Gap of an XYZ ferromagnet at its factorizing field on the anisotropic honeycomb lattice

Spins ½ sit on the anisotropic honeycomb lattice (each site has 2 zigzag bonds and 1 vertical bond). H sums a term h over the bonds: P + (2/3)Q on zigzag bonds and P + Q on vertical bonds, where P projects on |↑↑⟩ − 3|↓↓⟩ and Q on the singlet. Bound the least nonzero level Δ in the limit of large tori.

All bounds are rounded outwards (lower ones down, upper ones up). The percentage width comes from the printed bounds.

In Pauli matrices, h = 5/12 − (19/60)XX′ − (1/60)YY′ + (1/12)ZZ′ − (1/5)(Z + Z′) on zigzag bonds and h = 1/2 − (2/5)XX′ − (1/10)YY′ − (1/5)(Z + Z′) on vertical bonds. The two uniform products of |↑⟩ ± (√3/3)|↓⟩ have zero energy, and overlap by 1/2 per site.

Upper bounds. Call one ground state's spin 0 and the orthogonal spin 1. Then h on zigzag bonds gives 01 the energy 19/30 and 11 the energy 2/5, with amplitude −1/30 for 01 ↔ 10 and −√3/5 for 01 ↔ 11; h on vertical bonds gives 01 the energy 4/5 and 11 the energy 2/5, with amplitude −1/5 for 01 ↔ 10 and −√3/5 for 01 ↔ 11. Waves of a few flips become orthogonal to both ground states on large tori. One flip spread evenly over all sites costs 2 × 3/5 + 1 × 3/5 = 9/5. The normalized uniform waves of one flip, two on zigzag bonds and two on vertical bonds have the matrix [[9/5,−2√3/5,−√6/5], [−2√3/5,49/15,0], [−√6/5,0,44/15]], whose lowest level gives Δ ≤ 1.39. Bloch waves of all configurations within 1, 2, 3, 4 moves of one flip (5, 17, 66, 263 per cell, 0.09 s) give 1.39, 1.30, 1.28, 1.27, and 64.9% of the best one's weight is on single flips. Allowing up to 5 moves gains nothing in the first 3 digits.

Lower bounds come from H² ≥ γH. In H², products of disjoint bonds are ≥ 0, and adjacent ones obey {h,h′} ≥ −c(h + h′), with c set by the worse parity sector of three spins:
vertical then zigzag, on ↑↑↑, ↓↓↑, ↓↑↓, ↑↓↓: h + h′ = [[6,−9,0,−9], [−9,37,−10,0], [0,−10,25,−15], [−9,0,−15,42]]/30, {h,h′} = [[6,−39,75,−54], [−39,180,−140,77], [75,−140,100,−185], [−54,77,−185,270]]/300, c = 0.3821 ≤ 0.383
zigzag then zigzag, on ↑↑↑, ↓↓↑, ↓↑↓, ↑↓↓: h + h′ = [[6,−9,0,−9], [−9,37,−10,0], [0,−10,20,−10], [−9,0,−10,37]]/30, {h,h′} = [[18,−117,180,−117], [−117,540,−370,181], [180,−370,200,−370], [−117,181,−370,540]]/900, c = 0.3433 ≤ 0.344
Also (2/3)h ≤ h² ≤ h on zigzag bonds and h² = h on vertical bonds. So the weakest bonds, the zigzag ones, are left with γ = 2/3 − 2 × 0.344 − 2 × 0.383 ≈ −0.79, which proves nothing.

Knabe's argument squares the star of bonds at each site, which counts each adjacent pair once and each h² twice. The star of 3 has gap (40 − 3√73)/30 ≥ 0.478. Then each bond is left with γ = 0.478 + 0.478 − 1 ≈ −0.044, which proves nothing.
The hexagons of bonds have gap ≥ 0.545. Square each instead, correct the count of h², and pay c for the adjacent pairs left over. Then each bond is left with γ = 2 × 0.545 − 1, and Δ ≥ 0.09.

A semidefinite program instead splits H² − γH, sharing out its nearby products and each P and Q among clusters so that every cluster's operator is ≥ 0:
clusters added | shapes so far | unknown weights | Δ ≥ | seconds
three connected sites | 2 | 6 | fails (≈ −0.56) | 0.01
a site with its neighbours and all their mutual bonds | 3 | 12 | 0.0969 | 0.03
loops of 6 sites | 4 | 22 | 0.399 | 0.08
all connected sets of 4 | 9 | 55 | 0.399 | 0.1
all connected sets of 5 | 19 | 183 | 0.439 | 0.3
Without the products of disjoint bonds, the last row would give 0.108.

So 0.439 ≤ Δ ≤ 1.27, a width of 65% of the upper bound.